Weighted clusters for the spin-1/2 XXZ model in a field on a modulated triangular lattice, J = (0.8, 0.5, 1), Δ = 3, h = 1.2

Spins 1/2 sit on an infinite triangular lattice with a periodic pattern of couplings. Its 2D cell has four sites (A1 to A3, B), and A2(1,−1) is A2 shifted by (1,−1) cells. Each cell's twelve bonds form three symmetry classes:
class 1, J₁ = 0.8: A1–A2, A1–A3, A2–A3 (making triangles)
class 2, J₂ = 0.5: A1–A2(1,−1), A1–A3(1,0), A2–A3(0,1) (making triangles)
class 3, J₃ = 1: A1–B, A1–B(0,−1), A2–B, A2–B(−1,0), A3–B(−1,0), A3–B(0,−1) (making a connected net)
H = Σ J (SˣᵢSˣⱼ + SʸᵢSʸⱼ + Δ SᶻᵢSᶻⱼ) − h Σ Sᶻᵢ counts each bond once, with Δ = 3, h = 1.2 and ħ = 1. Bound the ground-state energy per site, e.

Bounds are rounded outwards (lower ones down, upper ones up), and the levels in the term-by-term sum down. Gaps and percentages come from the printed numbers.

Let t₁, t₂, t₃ be the means of ⟨SˣSˣ + SʸSʸ⟩ over each class, z₁, z₂, z₃ those of ⟨SᶻSᶻ⟩ over each class and m(A), m(B) those of ⟨Sᶻ⟩ over each letter's sites. Then e = 0.6 t₁ + 0.375 t₂ + 1.5 t₃ + 1.8 z₁ + 1.125 z₂ + 4.5 z₃ − 0.9 m(A) − 0.3 m(B). Let each bond take the field (6/23)|J| from an A site and 0.2 |J| from a B site. One bond splits by its total Sᶻ, with levels −1, −0.2, 9/23, 93/115 in class 1; −0.625, −0.125, 45/184, 93/184 in class 2; −0.75 ± √(0.5² + (7/230)²), 239/460, 451/460 in class 3. Term by term, e ≥ −(3/4) × 1 − (3/4) × 0.625 − (3/2) × 1.251 > −3.0953.

Any state bounds e from above. These repeat a unit along the given cell vectors, perhaps with commuting or disjoint gates on top, so that interval arithmetic can evaluate them on the infinite lattice.
optimized unit | repeated by | e ≤
twelve unentangled spins | (1,1) (1,−2) | −0.8188
twelve spins with 36 commuting gates exp(−iθSᶻSᶻ), one a bond, in local axes | (1,1) (1,−2) | −0.8807
one 14-site and one 10-site cluster | (3,−3) (1,1) | −0.8640
one 14-site and one 10-site cluster joined by five 4-site gates | (3,−3) (1,1) | −0.8798

For Anderson's cluster bound, spread one cell's total couplings, 2.4 for t₁, 1.5 for t₂, 6 for t₃, 7.2 for z₁, 4.5 for z₂, 18 for z₃, −3.6 for m(A) and −1.2 for m(B), over the matching terms in a cluster, to make an operator W. Averaged over its symmetry copies, ⟨W⟩ = 4e in the ground state, so e ≥ λ/4 for its lowest eigenvalue λ. The weights can be tuned, and other terms added with weights that cancel over equivalent places, since neither changes that average. These are six of 50 clusters tried with tuned weights, each the best trade-off of bound and simplicity in its size range, except V, picked as a weaker contrast:
I, A1 with two of its six neighbours and three further sites: A1, A3(1,0), A2(1,−1), B(1,−1), A1(1,0), A1(1,−1)
II, a triangle with five of its nine neighbours: A1, A2, B, A3, A3(1,0), A3(0,1), A1(0,1), A2(1,0)
III, a class-3 bond with its eight neighbours: A1, B, A2, A3(1,0), A2(1,0), A3(0,1), A1(0,1), A3, A2(1,−1), B(0,−1)
IV, a triangle with its nine neighbours: A1, A2, B, A3, A3(1,0), A3(0,1), B(−1,0), B(0,−1), A1(−1,1), A2(1,−1), A1(0,1), A2(1,0)
V, a class-2 triangle with its nine neighbours: A1, A3(1,0), A2(1,−1), B, B(0,−1), B(1,−1), A2, A3, A1(1,0), A2(1,0), A1(1,−1), A3(1,−1)
VI, a triangle with its nine neighbours and two further sites: A1, B, A3(1,0), A2(1,−1), A2, A2(1,0), A3, A1(1,0), B(0,−1), B(1,−1), A1(0,1), A3(0,1), A1(1,−1), A3(1,−1)

The table has certified lower bounds on e, with the number of free weights in brackets. The gap is from a row's best bound to the best trial state's energy, relative to that energy's magnitude, 0.8807.
cluster | sites | bonds by class | equal weights | tuned weights | added pair terms | added three-site terms | gap | seconds
I | 6 | 2+3+4 | −1.0974 | −1.0479 (6) | none free | −1.0424 (8) | 18% | 0.3
II | 8 | 5+3+6 | −1.0278 | −0.9747 (13) | −0.9729 (19) | −0.9678 (66) | 9.9% | 1
III | 10 | 5+5+9 | −1.0967 | −0.9455 (40) | −0.9389 (70) | not run | 6.6% | 4
IV | 12 | 5+7+12 | −1.0848 | −0.9309 (25) | −0.9256 (47) | not run | 5.1% | 7
V | 12 | 9+3+12 | −1.1072 | −0.9404 (5) | none free | −0.9369 (11) | 6.4% | 3
VI | 14 | 10+5+14 | −1.0622 | −0.9231 (32) | −0.9187 (70) | not run | 4.3% | 37
On VI, tuned weights close 77% of the gap from −1.0622 and added pair terms 2.4%.

Number the sites of V from 1 to 12. Each row's terms share its weight evenly.
for | terms | equal weight | mean in a ground state of that W | tuned weight
t₁ | 1–7, 1–8, 2–9, 2–10, 3–11, 3–12 | 1.6 | −0.006 | 2.13
t₁ | 7–8, 9–10, 11–12 | 0.8 | −0.144 | 0.27
t₂ | 1–2, 1–3, 2–3 | 1.5 | −0.129 | 1.5
t₃ | 1–4, 1–5, 2–4, 2–6, 3–5, 3–6 | 3 | −0.064 | 4.69
t₃ | 4–7, 4–10, 5–8, 5–12, 6–9, 6–11 | 3 | −0.202 | 1.31
z₁ | 1–7, 1–8, 2–9, 2–10, 3–11, 3–12 | 4.8 | 0.036 | 6.74
z₁ | 7–8, 9–10, 11–12 | 2.4 | −0.140 | 0.46
z₂ | 1–2, 1–3, 2–3 | 4.5 | −0.080 | 4.5
z₃ | 1–4, 1–5, 2–4, 2–6, 3–5, 3–6 | 9 | −0.075 | 11.61
z₃ | 4–7, 4–10, 5–8, 5–12, 6–9, 6–11 | 9 | −0.190 | 6.39
m(A) | 1, 2, 3 | −1.2 | 0.152 | −2.47
m(A) | 7, 8, 9, 10, 11, 12 | −2.4 | 0.102 | −1.13
m(B) | 4, 5, 6 | −1.2 | −0.022 | −1.2
Equal weights let z₃ be −0.190 on 4–7 but −0.075 on the equivalent 1–4. Tuning gives these two terms the weights 1.1 and 1.9, and both means become −0.093 in a mixture of the tuned W's lowest states. For total Sᶻ = −1, 0, 1, 2, 3, W's lowest levels are −3.4538, −3.7492, −3.7615, −3.7550, −3.4876, and no other sector goes below the least of them. With these rounded weights, interval Cholesky factorization proves W ≥ −3.7616, so e ≥ −0.9404.

The best lower bound is the table's entry for VI with added pair terms, whose certificate isn't printed. So −0.9187 ≤ e ≤ −0.8807, which is 0.0619 to 0.0999 below the unentangled state's −0.8188. Diagonalizing 12 sites with periods (1,1) (1,−2) gives an uncertified −0.9028.
uncertified mean | optimum of cluster VI | best trial state | difference × coefficient in e
t₁ | −0.0685 | −0.0410 | 0.0165
t₂ | −0.0419 | −0.0199 | 0.0083
t₃ | −0.1003 | −0.0530 | 0.0710
z₁ | −0.0622 | −0.0758 | −0.0245
z₂ | −0.0579 | −0.0736 | −0.0177
z₃ | −0.0856 | −0.0782 | 0.0333
m(A) | 0.1535 | 0.1688 | −0.0138
m(B) | 0.0360 | 0.1542 | −0.0355
The last column adds up to 0.0376, which differs from cluster VI's gap of 0.0380 owing to rounding.

Retuning cluster IV, without added terms, at other values of h gives these bounds, beside some of its uncertified means:
h | e ≥ | m(A) | m(B)
0.45 | −0.8882 | 0.04 | 0.004
0.7 | −0.8972 | 0.05 | 0.01
0.95 | −0.9106 | 0.09 | 0.002
1.45 | −0.9611 | 0.17 | 0.05
1.7 | −0.9971 | 0.18 | 0.07
2.2 | −1.0741 | 0.19 | 0.07
Used as a trial state at another h, the original ground state has energy e + (−0.75 m(A) − 0.25 m(B))(h − 1.2), which can't be below that row's bound. Since e ≤ −0.8807, h = 2.2 gives 0.75 m(A) + 0.25 m(B) ≤ (−1.0741 + 0.8807)/(−1) ≤ 0.194 and h = 0.45 gives 0.75 m(A) + 0.25 m(B) ≥ (−0.8882 + 0.8807)/0.75 ≥ −0.010.